How much do the electrons of W²⁷⁺ repel?

W²⁷⁺ (silver-like tungsten) has 47 electrons and a fixed nucleus, with H = Σᵢ(−½∇ᵢ² − 74/rᵢ) + W (continuum, nonrelativistic, atomic units), where W sums 1/rᵢⱼ over 1081 pairs. Bound ⟨W⟩ and ⟨Σ1/rᵢ⟩ in an exact ground state, of energy E.

Bounds are rounded outwards (lower ones down, upper ones up). The gap and percentages come from the printed numbers.

The Hartree–Fock determinant [Kr] 4d¹⁰ 4f ²F° gives E ≤ −14955. So for any number t, a lower bound L on H + tW gives, in the ground state, t⟨W⟩ ≥ L − E ≥ L + 14955. Smearing the 47 electrons to Gaussians of width s lowers their repulsion, and their difference from a screening charge (charges q shaped like exp(−r²/a²)) has a positive Coulomb energy. Dropping that square gives Onsager's inequality W ≥ Σᵢu(rᵢ) − D, with u(r) = maxₛ[Σq erf(r/√(a² + s²))/r − 1/(√(2π)s)] and D = ΣΣqq′/√(π(a² + a′²)). That leaves independent electrons, whose lowest levels we add up. At t = 0, (q, a) = (1.7, 0.02), (5.6, 0.056), (15.8, 0.14), (23.7, 0.38) gives D ≤ 4191.94 (the unrounded sum of self-energies near 57.6, 223, 711, 590 and cross terms near 181, 214, 119, 662, 390, 1043). At a few radii, with one term for each Gaussian and the smeared electron's self-energy last, adding the terms as rounded:

r | best s | u(r) | screened charge 74 − ru
0.01 | 0.014 | 74 + 108 + 127 + 70 − 28 = 351 | 70.5
0.02 | 0.016 | 62 + 104 + 126 + 70 − 25 = 337 | 67.3
0.05 | 0.025 | 33.1 + 84.1 + 120.4 + 69.8 − 16.0 = 291.4 | 59.4
0.1 | 0.039 | 17.0 + 53.9 + 105.8 + 68.4 − 10.2 = 234.9 | 50.5
0.2 | 0.067 | 8.5 + 28.0 + 73.6 + 63.6 − 6.0 = 167.7 | 40.5
0.5 | 0.16 | 3.40 + 11.20 + 31.57 + 43.31 − 2.49 = 86.99 | 30.5
1 | 0.39 | 1.70 + 5.60 + 15.79 + 23.48 − 1.02 = 45.55 | 28.5

Lower bounds on the filled levels of −½∇² − 74/r + u are 1s² −2402.10, 2s² −428.87, 2p⁶ −414.03, 3s² −126.69, 3p⁶ −119.62, 3d¹⁰ −106.11, 4s² −50.60, 4p⁶ −47.50, 4d¹⁰ −41.77, 4f −34.44, so E ≥ −11016.66 − 4191.94 ≥ −15209. That gap, 254 or 1.7% of the upper bound's size, gets divided by t, so t can't be small, while a large t distorts the atom.

The ground state's kinetic energy is |E| (virial theorem), so rescaling it gives the sharper 2|E| − t⟨W⟩ ≤ 2√(|E||L|). As |E| − √(|E||L|) grows with |E| here, 14955 may stand for |E|. The table shows both versions.

t | L | ⟨W⟩, plain | ⟨W⟩, rescaled
−1 | −19680 | ≤ 4725 | ≤ 4402
−0.95 | −19428 | ≤ 4709 | ≤ 4401
−0.7 | −18214 | ≤ 4656 | ≤ 4427
−0.5 | −17295 | ≤ 4680 | ≤ 4510
−0.3 | −16424 | ≤ 4897 | ≤ 4782
−0.15 | −15802 | ≤ 5647 | ≤ 5569
0.1 | −14830 | ≥ 1250 | ≥ 1252
0.2 | −14463 | ≥ 2460 | ≥ 2480
0.3 | −14111 | ≥ 2813 | ≥ 2854
0.5 | −13452 | ≥ 3006 | ≥ 3085
0.7 | −12858 | ≥ 2995 | ≥ 3108
1 | −12124 | ≥ 2831 | ≥ 2979

At t = −0.95, with u and D multiplied by 0.05, (q, a) = (1.7, 0.019), (7.1, 0.056), (16, 0.13), (22.2, 0.27) gives 0.05D ≤ 272.15 (the unrounded sum of self-energies near 3.03, 18.0, 39.3, 36.4 and cross terms near 11.5, 11.7, 7.87, 45.3, 32.2, 66.9) and, per electron, the lower bounds 1s² −2718.09, 2s² −669.32, 2p⁶ −668.39, 3s² −293.65, 3p⁶ −293.14, 3d¹⁰ −292.21, 4s² −163.85, 4p⁶ −163.58, 4d¹⁰ −163.08, 4f −162.46, so H + tW ≥ −19155.84 − 272.15 ≥ −19428. Hence ⟨W⟩ ≤ 2(14955 − √(14955 × 19428))/(−0.95) ≤ 4401.

At t = 0.7, with u and D multiplied by 1.7, (q, a) = (2, 0.022), (7, 0.067), (18.5, 0.2), (16.8, 0.73) gives 1.7D ≤ 5137.06 (the unrounded sum of self-energies near 123, 496, 1161, 262 and cross terms near 381, 353, 88.3, 1178, 308, 788) and, per electron, the lower bounds 1s² −2253.67, 2s² −322.59, 2p⁶ −300.93, 3s² −57.33, 3p⁶ −48.40, 3d¹⁰ −31.42, 4s² −7.34, 4p⁶ −4.53, 4d⁹ −0.10, 5s² −0.10, so H + tW ≥ −7720.32 − 5137.06 ≥ −12858. Hence ⟨W⟩ ≥ 2(14955 − √(14955 × 12858))/0.7 ≥ 3108.

So 3108 ≤ ⟨W⟩ ≤ 4401, around the determinant's 4045. The width is 32% of that value and 5.1 times the energy gap, and rescaling removed 22% of the plain interval. The virial theorem also gives 74⟨Σ1/rᵢ⟩ = ⟨W⟩ + 2|E|, so ⟨Σ1/rᵢ⟩ is between (3108 + 29910)/74 ≥ 446 and (4401 + 30418)/74 ≤ 471. The determinant has 2 × 73.5 + 2 × 17.2 + 6 × 17.3 + 2 × 6.7 + 6 × 6.6 + 10 × 6.5 + 2 × 3.1 + 6 × 3.0 + 10 × 2.9 + 1 × 2.7 ≈ 459, subshell by subshell. The ratio of repulsion to nuclear attraction, ⟨W⟩/(⟨W⟩ + 2|E|), lies between 0.092 and 0.129.